Testing second-order perturbation theory for a Coulomb-plus-cubic potential in three dimensions

(a) A particle in three dimensions has H = −∇² + V with V = r³/6 − 16/r (ħ²/2m = 1). E₀ is its lowest energy with angular momentum ℓ = 3. Let C be the energy through second order in P = r³/6. First order is too high and the second-order term is negative, which suggests E₀ ≥ C. Prove or refute this.
(b) As in (a), with V = r³/6 − 24/r.

Bounds are rounded outwards (lower ones down, upper ones up), and in the proof C is rounded towards E₀. Gaps and percentages come from the rounded numbers as printed.

(a) Writing ψ = r³Yf(r), with Y a spherical harmonic, makes f a radial function in 9 dimensions, with ∇²f = f″ + 8f′/r and weight r⁸.

Without P the state is φ = e^(−2r), at energy −4. Averaging over the normalized φ², ⟨rⁿ⁺¹⟩/⟨rⁿ⟩ = (n + 9)/4, so ⟨r²⟩ = 45/8, ⟨r³⟩ = 495/32, ⟨r⁴⟩ = 1485/32, ⟨r⁵⟩ = 19305/128, ⟨r⁶⟩ = 135135/256 and ⟨r⁷⟩ = 2027025/1024. Then the first order is ⟨r³/6⟩ = 165/64. The correction gφ solves −∇²g + 4g′ = 165/64 − r³/6, and matching powers gives g = −r⁴/96 − 11r³/288 − 55r²/384. The second order is
  ⟨g(P − 165/64)⟩ = ⟨−r⁷/576 − 11r⁶/1728 − 55r⁵/2304 + 55r⁴/2048 + 605r³/6144 + 3025r²/8192⟩ = −225225/65536 − 55055/16384 − 117975/32768 + 81675/65536 + 99825/65536 + 136125/65536 = −181885/32768
so C = −4 + 165/64 − 181885/32768 < −6.97.

For real W(r), integrating ‖f′ + Wf‖² by parts gives H = A†A + U, with A = d/dr + W and U = V + div W − W², where div W = W′ + 8W/r (it is enough to treat f that vanish near r = 0). As A†A ≥ 0, E₀ ≥ inf U, and a number lies under U if the difference can be written with no negative term. With W = a, U = r³/6 − a² + (8a − 16)/r, and inf U is largest near a = 2.45. For W = 5/2,
  div W = 20/r and W² = 25/4
  U = r³/6 − 25/4 + 4/r
  r(U + 19/6) = r⁴/6 − 37r/12 + 4 = (r − 5/3)²(r²/6 + 5r/9 + 25/18) + r/324 + 23/162 ≥ 0
so E₀ ≥ −19/6 > −3.17. That exceeds C, so the claim is true here.

Upper bound. The mean energy of any trial state is at least E₀. Take f = φ = r^(3/2) e^(−7r/2), so that f′/φ = 3/(2r) − 7/2. Averaging over the normalized φ², ⟨rⁿ⁺¹⟩/⟨rⁿ⟩ = (n + 12)/7, so ⟨1/r²⟩ = 49/110, ⟨1/r⟩ = 7/11 and ⟨r³⟩ = 312/49. Then
  kinetic = ⟨49/4 − 21/(2r) + 9/(4r²)⟩ = 49/4 − 147/22 + 441/440 = 2891/440
  potential = ⟨r³/6 − 16/r⟩ = 52/49 − 112/11 = −4916/539
and E₀ ≤ 2891/440 − 4916/539 < −2.55.

So −3.17 ≤ E₀ ≤ −2.55, a gap of 9.3% of the kinetic energy (6.68). Numerically (uncertified) E₀ ≈ −2.578. On the same scale the lower bound misses it by 8.9%, and the upper by 0.42%. C ≈ −6.973 lies below the numerical E₀ by 66% of that scale.

(b) Without P the state is φ = e^(−3r), at energy −9. Averaging over the normalized φ², ⟨rⁿ⁺¹⟩/⟨rⁿ⟩ = (n + 9)/6, so ⟨r²⟩ = 5/2, ⟨r³⟩ = 55/12, ⟨r⁴⟩ = 55/6, ⟨r⁵⟩ = 715/36, ⟨r⁶⟩ = 5005/108 and ⟨r⁷⟩ = 25025/216. Then the first order is ⟨r³/6⟩ = 55/72. The correction gφ solves −∇²g + 6g′ = 55/72 − r³/6, and matching powers gives g = −r⁴/144 − 11r³/648 − 55r²/1296. The second order is
  ⟨g(P − 55/72)⟩ = ⟨−r⁷/864 − 11r⁶/3888 − 55r⁵/7776 + 55r⁴/10368 + 605r³/46656 + 3025r²/93312⟩ = −25025/186624 − 55055/419904 − 39325/279936 + 3025/62208 + 33275/559872 + 15125/186624 = −181885/839808
so C = −9 + 55/72 − 181885/839808 < −8.452.

With W = kr + b + a/r, U = r³/6 − k²r² − 2bkr − 2ak − b² + 9k + (−2ab + 8b − 24)/r + (7a − a²)/r², and inf U is largest near a = 0.182, b = 2.59 and k = 0.370. For W = 2r/5 + 5/2 + 1/(4r),
  div W = 18/5 + 20/r + 7/(4r²) and W² = 4r²/25 + 2r + 129/20 + 5/(4r) + 1/(16r²)
  U = r³/6 − 4r²/25 − 2r − 57/20 − 21/(4r) + 27/(16r²)
  r²(U + 101/12) = r⁵/6 − 4r⁴/25 − 2r³ + 167r²/30 − 21r/4 + 27/16 = (r − 5/3)²[(r − 1)²(r/6 + 469/94800) + (35574/49375)(r − 845/924)²] + 311r⁴/90000 + 17r³/3375 ≥ 0
so E₀ ≥ −101/12 > −8.417. That exceeds C, so the claim is true here.

Upper bound. The state f = e^(−ar) has ⟨rⁿ⁺¹⟩/⟨rⁿ⟩ = (n + 9)/(2a), and kinetic energy a². So ⟨H⟩ = a² + 165/(8a³) − 6a, which has a minimum near a = 3.27, and a = 10/3 gives E₀ ≤ 100/9 + 891/1600 − 20 < −8.332.

So −8.417 ≤ E₀ ≤ −8.332, a gap of 0.80% of the kinetic energy (10.6). Numerically (uncertified) E₀ ≈ −8.3632. On the same scale the lower bound misses it by 0.51%, and the upper by 0.29%. C ≈ −8.4527 lies below the numerical E₀ by 0.84% of that scale.